Li₄Be¹⁵⁺ as a trigonal bipyramid: a lower bound from the local energy, built term by term

An electron moves around these fixed nuclei, with positions (x, y, z) in bohr:
  1: charge 4 at (0.363, 0, 0)
  2: charge 3 at (−0.33, 0.4, 0)
  3: charge 3 at (−0.33, −0.4, 0)
  4: charge 3 at (−0.099, 0, 0.656)
  5: charge 3 at (−0.099, 0, −0.656)
E is the ground-state energy. In atomic units, without the constant repulsion between the nuclei, H = −∇²/2 + V, where V is the sum over the nuclei of −(charge)/(distance from the nucleus). Write Δ for ∇².
A variational calculation with many Gaussians gives E ≈ −24.78 (computed). The task is to prove a lower bound without a basis set.

Terms that are alike share a coefficient, and are written as sums:
  Σ is over all the nuclei
  Σ_A is over nucleus 1
  Σ_B is over nuclei 2 and 3
  Σ_C is over nuclei 4 and 5
  Σ_K is over the pairs (1, 2) and (1, 3), 0.80 apart
  Σ_L is over the pairs (1, 4) and (1, 5), 0.80 apart
  Σ_M is over the pair (2, 3), 0.80 apart
  Σ_T is over the triple (1, 2, 3)
  Σ_U is over the triples (1, 2, 4), (1, 2, 5), (1, 3, 4) and (1, 3, 5)
Inside a sum, a, b and d are the electron's distances from the first, second and third nucleus. So |∇a| = 1 and Δa = 2/a, and c = ∇a·∇b is the cosine of the angle between the directions to the two nuclei. Also r² = x² + y² + z².

The local energy of φ = exp(−S) is
  W = Hφ/φ = V + ΔS/2 − |∇S|²/2.
For any state ψ, integration by parts gives ⟨ψ|H − W|ψ⟩ = ∫|∇ψ − ψ∇φ/φ|²/2 ≥ 0, so E ≥ inf W (Barta's inequality). Here S must be finite inside the region. It may have cusps, but no kink across a surface, which would add a delta function to W. W is concave in the coefficients of S, so optimizing them is a convex problem with one constraint for each configuration, and only a few constraints are active. Adding a multiple of f to S changes W at the rate Δf/2 − ∇S·∇f. It can raise the best bound by at most its coefficient times the sum of these rates, weighted by the active constraints' Lagrange multipliers. Limits are for ε → 0⁺. Where W diverges, the constraint is that its leading coefficient is not negative, and the rates are those of that coefficient. The rates use the printed coefficients. Multipliers and optimized values are only computed. The multipliers add up to 1, apart from those where W diverges, and negligible ones are left out. “Proved” means that W ≥ the bound was verified for all configurations by interval arithmetic on boxes, with 1/r as a coordinate far away, and with each pole bounded through its coefficient. Proved bounds are rounded down, and the gaps and their percentages come from the bounds and E as printed.

Start with S = α Σ_A(a) + β Σ_B(a) + γ Σ_C(a), a product of orbitals on all the nuclei. W's poles at the nuclei must not be negative, so α ≥ 4, β ≥ 3 and γ ≥ 3. But far away all the ∇a are parallel, so |∇S|² tends to at least 256, and the best bound is only −128. S needs each cusp only near its own nucleus.

Each new term comes from a scan of simple ones, with additive constants sized from the variational calculation. Every candidate in turn is added, with all the coefficients roughly optimized, and one is picked by how close its bound comes to the computed E, with a penalty for a long formula. The other candidates shown are sampled afterwards, favouring those that gain, but leaving out any that beat it or nearly tie. Pairs of the candidates shown are tried too, though some may be skipped. A pair is kept only if it looks clearly better than those tried that include the term picked and have no tiny coefficient. The search also tries dropping a term that it added earlier, or changing any additive constant in it. These tries are reported only when they are adopted.

Round 1. About 300 candidates are tried for a term δf, including these:
  f = ln(Σ(a)), for which, with m for the sum, ∇m = Σ((1)∇a), Δm = Σ(2/a) and Δf = Δm/m − |∇m|²/m².
  f = Σ_A(ln(0.5 + a²)), Δf = Σ_A(6/(0.5 + a²) − 4a²/(0.5 + a²)²).
  f = x²/(0.5 + r²), Δf = 2/(0.5 + r²) − 14x²/(0.5 + r²)² + 8r²x²/(0.5 + r²)³.
  f = ln(2 Σ_A(exp(−2a)) + Σ_B(exp(−2a)) + Σ_C(exp(−2a))).
  f = Σ_K(1/(a + b)), Δf = Σ_K(−2/(a(a + b)²) − 2/(b(a + b)²) + 4(1 + c)/(a + b)³).
With all the coefficients optimized again:
  f | best δ | bound
  ln(Σ(a)) | 8.9 | −94.0
  Σ_A(ln(0.5 + a²)) | no gain (meaning under about 1% of what is left to gain)
  x²/(0.5 + r²) | no gain
  ln(2 Σ_A(exp(−2a)) + Σ_B(exp(−2a)) + Σ_C(exp(−2a))) | −3.1 | −25.7
  Σ_K(1/(a + b)) | −0.99 | −85.9
Keep ln(2 Σ_A(exp(−2a)) + Σ_B(exp(−2a)) + Σ_C(exp(−2a))), so that S = α Σ_A(a) + β Σ_B(a) + γ Σ_C(a) + δ ln(2 Σ_A(exp(−2a)) + Σ_B(exp(−2a)) + Σ_C(exp(−2a))).
With δ = −3.2, γ = −0.4, β = 0.11 and α = −0.11, E ≥ −25.69 is proved, which leaves a gap of 0.91 to the computed E.
At the optimum, the active constraints are:
  (1) (−0.09, 0, 0.13), 0.47 from nucleus 1: multiplier 0.54
  (2) (0.5, 0.15, 0), 0.20 from nucleus 1: multiplier 0.34
  (3) (−0.4, 0.54, 0), 0.16 from nucleus 2: multiplier 0.1
  (4) (−0.1, 0, 0.69), 0.034 from nucleus 4: multiplier 0.02

Round 2. About 290 candidates are tried for a term ηf, including these:
  f = Σ_A(1/(0.5 + a²)), Δf = Σ_A(8a²/(0.5 + a²)³ − 6/(0.5 + a²)²).
  f = Σ_A(1/(0.05 + a²)), Δf = Σ_A(8a²/(0.05 + a²)³ − 6/(0.05 + a²)²).
  f = Σ_T(abd/(a + b + d)³).
  f = z²/(0.5 + r²)², Δf = 2/(0.5 + r²)² − 28z²/(0.5 + r²)³ + 24r²z²/(0.5 + r²)⁴.
With all the coefficients optimized again:
  f | rates at (1), (2), (3), (4) | weighted sum | best η | bound
  Σ_A(1/(0.5 + a²)) | −1.4, −2.0, 4.6, 4.8 | −0.88 | −0.20 | −25.53
  Σ_A(1/(0.05 + a²)) | 18, 110, 12, 15 | 49 | 0.0027 | −25.58
  Σ_T(abd/(a + b + d)³) | −0.23, −0.099, −0.028, −0.025 | −0.16 | −2.9 | −25.34
  z²/(0.5 + r²)² | 1.3, 1.7, 1.1, −3.2 | 1.3 | 0.038 | −25.63
Keep Σ_T(abd/(a + b + d)³), so that S = α Σ_A(a) + β Σ_B(a) + γ Σ_C(a) + δ ln(2 Σ_A(exp(−2a)) + Σ_B(exp(−2a)) + Σ_C(exp(−2a))) + η Σ_T(abd/(a + b + d)³).
With η = −3, δ = −3.4, γ = −0.5, β = 0.09 and α = −0.26, E ≥ −25.36 is proved, which leaves a gap of 0.58.
At the optimum, the active constraints are:
  (1) (0.42, 0.19, 0.15), 0.25 from nucleus 1: multiplier 0.6
  (2) (−0.09, 0, 0.22), 0.44 from nucleus 4: multiplier 0.4
  (3) (ε − 0.33, 0.4, 0), on nucleus 2: εW → β − 0.996δ + 0.156η − 3 (to three digits), multiplier 0.83

Round 3. About 290 candidates are tried for a term ζf, including these:
  f = Σ_A(a²/(1 + a)), Δf = Σ_A(6/(1 + a) − 6a/(1 + a)² + 2a²/(1 + a)³).
  f = Σ_T(abd/(a + b + d)²).
  f = √(0.5 + r²), Δf = 3/√(0.5 + r²) − r²/((0.5 + r²)√(0.5 + r²)).
  f = Σ_A(1/(0.05 + a²)).
  f = Σ_M((a − b)²), Δf = Σ_M(12 − 4a/b − 4b/a − 4c).
  f = Σ_B(ln(0.5 + a²)), Δf = Σ_B(6/(0.5 + a²) − 4a²/(0.5 + a²)²).
One more from the sample is left out, because its weighted sum of rates is unreliable.
With all the coefficients optimized again:
  f | rates at (1), (2), (3) | weighted sum | best ζ | bound
  Σ_A(a²/(1 + a)) | 0.38, 0.73, 0 | 0.52 | 0.28 | −25.22
  Σ_T(abd/(a + b + d)²) | −0.215, −0.108, 0.250 | 0.035 | 2.9 | −25.29
  √(0.5 + r²) | −0.71, 1.5, 0 | 0.17 | 1.2 | −25.18
  Σ_A(1/(0.05 + a²)) | 110, 17, 0 | 73 | 0.0019 | −25.21
  Σ_M((a − b)²) | −0.078, 2.4, −1.6 | −0.41 | −0.077 | −25.31
  Σ_B(ln(0.5 + a²)) | −5.3, 5.5, 0 | −0.98 | −0.12 | −25.23
Keep √(0.5 + r²), so that S = α Σ_A(a) + β Σ_B(a) + γ Σ_C(a) + δ ln(2 Σ_A(exp(−2a)) + Σ_B(exp(−2a)) + Σ_C(exp(−2a))) + η Σ_T(abd/(a + b + d)³) + ζ√(0.5 + r²).
With ζ = 1.2, η = −3, δ = −3.66, γ = −0.7, β = −0.17 and α = −0.72, E ≥ −25.19 is proved, which leaves a gap of 0.41.

Round 4. About 290 candidates are tried for a term κf, including these:
  f = ln(Σ_A(exp(−2a)) + Σ_B(exp(−2a)) + 5 Σ_C(exp(−2a))).
  f = Σ_B(1/(0.1 + a²)), Δf = Σ_B(8a²/(0.1 + a²)³ − 6/(0.1 + a²)²).
  f = Σ_U(ln(a² + b² + d²)).
  f = Σ_T(1/(a + b + d)).
  f = Σ_A(1/(0.1 + a²)), Δf = Σ_A(8a²/(0.1 + a²)³ − 6/(0.1 + a²)²).
With all the coefficients optimized again:
  f | best κ | bound
  ln(Σ_A(exp(−2a)) + Σ_B(exp(−2a)) + 5 Σ_C(exp(−2a))) | 0.49 | −25.10
  Σ_B(1/(0.1 + a²)) | 0.0050 | −25.14
  Σ_U(ln(a² + b² + d²)) | 0.010 | −25.16
  Σ_T(1/(a + b + d)) | no gain
  Σ_A(1/(0.1 + a²)) | no gain
Keep ln(Σ_A(exp(−2a)) + Σ_B(exp(−2a)) + 5 Σ_C(exp(−2a))), so that S = α Σ_A(a) + β Σ_B(a) + γ Σ_C(a) + δ ln(2 Σ_A(exp(−2a)) + Σ_B(exp(−2a)) + Σ_C(exp(−2a))) + η Σ_T(abd/(a + b + d)³) + ζ√(0.5 + r²) + κ ln(Σ_A(exp(−2a)) + Σ_B(exp(−2a)) + 5 Σ_C(exp(−2a))).
With κ = 0.5, ζ = 1.3, η = −2, δ = −4.02, γ = −0.14, β = −0.393 and α = −1.114, E ≥ −25.12 is proved, which leaves a gap of 0.34.

Round 5. About 280 candidates are tried for a term νf, including these:
  f = Σ_L((a − b)²/(a + b)²), Δf = Σ_L(4(a − b)/(a(a + b)²) − 4(a − b)/(b(a + b)²) + 4(1 − c)/(a + b)² − 4(a − b)²/(a(a + b)³) − 4(a − b)²/(b(a + b)³) + 12(1 + c)(a − b)²/(a + b)⁴).
  f = Σ_C(1/(0.5 + a²)), Δf = Σ_C(8a²/(0.5 + a²)³ − 6/(0.5 + a²)²).
  f = z²/√(0.1 + r²), Δf = −7z²/((0.1 + r²)√(0.1 + r²)) + 3r²z²/((0.1 + r²)²√(0.1 + r²)) + 2/√(0.1 + r²).
  f = x/(0.1 + r²)², Δf = 24r²x/(0.1 + r²)⁴ − 20x/(0.1 + r²)³.
  f = x²y²/(0.5 + r²)², Δf = 2x²/(0.5 + r²)² + 2y²/(0.5 + r²)² − 44x²y²/(0.5 + r²)³ + 24r²x²y²/(0.5 + r²)⁴.
With all the coefficients optimized again:
  f | best ν | bound
  Σ_L((a − b)²/(a + b)²) | no gain
  Σ_C(1/(0.5 + a²)) | −0.14 | −25.04
  z²/√(0.1 + r²) | −0.14 | −25.03
  x/(0.1 + r²)² | 0.00027 | −25.09
  x²y²/(0.5 + r²)² | no gain
Keep z²/√(0.1 + r²), so that S = α Σ_A(a) + β Σ_B(a) + γ Σ_C(a) + δ ln(2 Σ_A(exp(−2a)) + Σ_B(exp(−2a)) + Σ_C(exp(−2a))) + η Σ_T(abd/(a + b + d)³) + ζ√(0.5 + r²) + κ ln(Σ_A(exp(−2a)) + Σ_B(exp(−2a)) + 5 Σ_C(exp(−2a))) + νz²/√(0.1 + r²).
With ν = −0.14, κ = 0.9, ζ = 1.5, η = −2.1, δ = −4.34, γ = 0.03, β = −0.458 and α = −1.315, E ≥ −25.05 is proved, which leaves a gap of 0.27.

In all, S = −1.315 Σ_A(a) − 0.458 Σ_B(a) + 0.03 Σ_C(a) − 4.34 ln(2 Σ_A(exp(−2a)) + Σ_B(exp(−2a)) + Σ_C(exp(−2a))) − 2.1 Σ_T(abd/(a + b + d)³) + 1.5√(0.5 + r²) + 0.9 ln(Σ_A(exp(−2a)) + Σ_B(exp(−2a)) + 5 Σ_C(exp(−2a))) − 0.14z²/√(0.1 + r²)
gives E ≥ −25.05. The gap is 1.1% of the binding energy, −E.